First stop band for sound in a laminate of five layers

Longitudinal waves cross an infinite laminate of period 1, obeying −(p u′)′ = λ w u with λ = (2πν)². Its layers have thicknesses d = 0.2, 0.6, 0.05, 0.1 and 0.05, moduli p = 20, 50, 10, 10 and 4, and densities w = 8, 3, 1.5, 8 and 5. Bound the frequencies ν₁ and ν₂ at the edges of the first gap.

Bounds are rounded outwards (lower ones down, upper ones up). Percentages come from the printed numbers, and those after “at least” are rounded down.

The edges are the two lowest antiperiodic eigenvalues λⱼ = 1/xⱼ, and by Hadamard's theorem the period's transfer matrix has (2 + tr T)/4 = Π(1 − λxⱼ). A layer with r = d/p, m = wd and φ² = λrm multiplies (u, pu′) by [[cos φ, r sin φ/φ], [−λm sin φ/φ, cos φ]]. The running product T is a power series with exact rational coefficients, shown here cut short and rounded:

through layer | r | m | T₁₁ | T₁₂ | T₂₁ | T₂₂
1 | 0.01 | 1.6 | 1 − 0.008λ + 1.0667×10⁻⁵λ² | 0.01 − 2.6667×10⁻⁵λ | −1.6λ + 0.0042667λ² | 1 − 0.008λ + 1.0667×10⁻⁵λ²
2 | 0.012 | 1.8 | 1 − 0.038λ + 0.00023683λ² | 0.022 − 0.00027387λ | −3.4λ + 0.042427λ² | 1 − 0.0368λ + 0.00022931λ²
3 | 0.005 | 0.075 | 1 − 0.0551875λ + 0.00045715λ² | 0.027 − 0.00046230λ | −3.475λ + 0.045919λ² | 1 − 0.0386375λ + 0.00025686λ²
4 | 0.01 | 0.8 | 1 − 0.0939375λ + 0.0011861λ² | 0.037 − 0.00097001λ | −4.275λ + 0.10504λ² | 1 − 0.0642375λ + 0.00081272λ²
5 | 0.0125 | 0.25 | 1 − 0.14894λ + 0.0026741λ² | 0.0495 − 0.0018373λ | −4.525λ + 0.13533λ² | 1 − 0.07505λ + 0.0011608λ²

The full, unrounded product has
(2 + tr T)/4 ≈ 1 − 0.05599688 λ + 0.0009587167 λ² − 6.463707×10⁻⁶ λ³ + 2.298895×10⁻⁸ λ⁴ − 5.033390×10⁻¹¹ λ⁵ + …

The xⱼ are the Green's operator's eigenvalues, all positive, and Newton's identities give its traces sₙ = Σ xⱼⁿ:
s₁ = Σr Σm/4 = 0.0495×4.525/4 = 0.055996875
s₂ ≈ 0.05599688 s₁ − 0.0009587167 × 2 ≈ 0.001218217
s₃ ≈ 0.05599688 s₂ − 0.0009587167 s₁ + 6.463707×10⁻⁶ × 3 ≈ 3.392233×10⁻⁵
s₄ ≈ 0.05599688 s₃ − 0.0009587167 s₂ + 6.463707×10⁻⁶ s₁ − 2.298895×10⁻⁸ × 4 ≈ 1.001611×10⁻⁶
s₅ ≈ 0.05599688 s₄ − 0.0009587167 s₃ + 6.463707×10⁻⁶ s₂ − 2.298895×10⁻⁸ s₁ + 5.033390×10⁻¹¹ × 5 ≈ 3.040374×10⁻⁸

Since x₁ ≤ s₁, ν₁ ≥ 0.672 (Lyapunov, Krein). The ratio sₙ/sₙ₋₁ bounds x₁ from below, being a weighted mean of the xⱼ. Likewise the roots of (s₃ − xs₂)(s₅ − xs₄) = (s₄ − xs₃)² are Ritz values, and bound x₁ and x₂ from below. From these s₂ to s₅, x² − 0.0440770x + 0.000405170 ≈ 0, so x₁ ≥ 0.031012 and x₂ ≥ 0.0130. Each leaves less of s₅ for the other: x₁⁵ + x₂⁵ ≤ s₅, with x₂ ≤ x₁, gives x₁ ≤ 0.031299 and x₂ ≤ 0.0177. The exact traces confirm all four. Without rounding, in terms of ν = 1/(2π√x), and ending at other traces, against a true gap of about 0.390837 (uncertified, from the roots of 2 + tr T):

last trace | ν₁ | ν₂ | share of the gap proved
1 | ≥ 0.672 | ≥ 0.951 | none
2 | [0.851, 1.080] | ≥ 1.01 | none
3 | [0.884, 0.954] | ≥ 1.04 | 22.0%
4 | [0.894, 0.920] | [1.09, 2.14] | 43.5%
5 | [0.8996, 0.9038] | [1.19, 1.40] | 73.2%
6 | [0.90080, 0.90120] | [1.267, 1.308] | 93.6%
7 | [0.900925, 0.900960] | [1.2869, 1.2945] | 98.7%
8 | [0.9009364, 0.9009395] | [1.2908, 1.2923] | 99.8%
9 | [0.9009373, 0.9009377] | [1.29160, 1.29187] | 99.96%

Nine traces take 8 ms and forbid 0.9009377 < ν < 1.29160, a band 36% as wide as its central frequency. By their upper bounds, the two edges supply at least 55% and 27% of s₁, and 89% and 10% of s₃. The travel time is Σ√(rm) ≈ 0.126 + 0.147 + 0.0194 + 0.0894 + 0.0559, so Bragg's condition gives ν ≈ 1.14, inside the gap.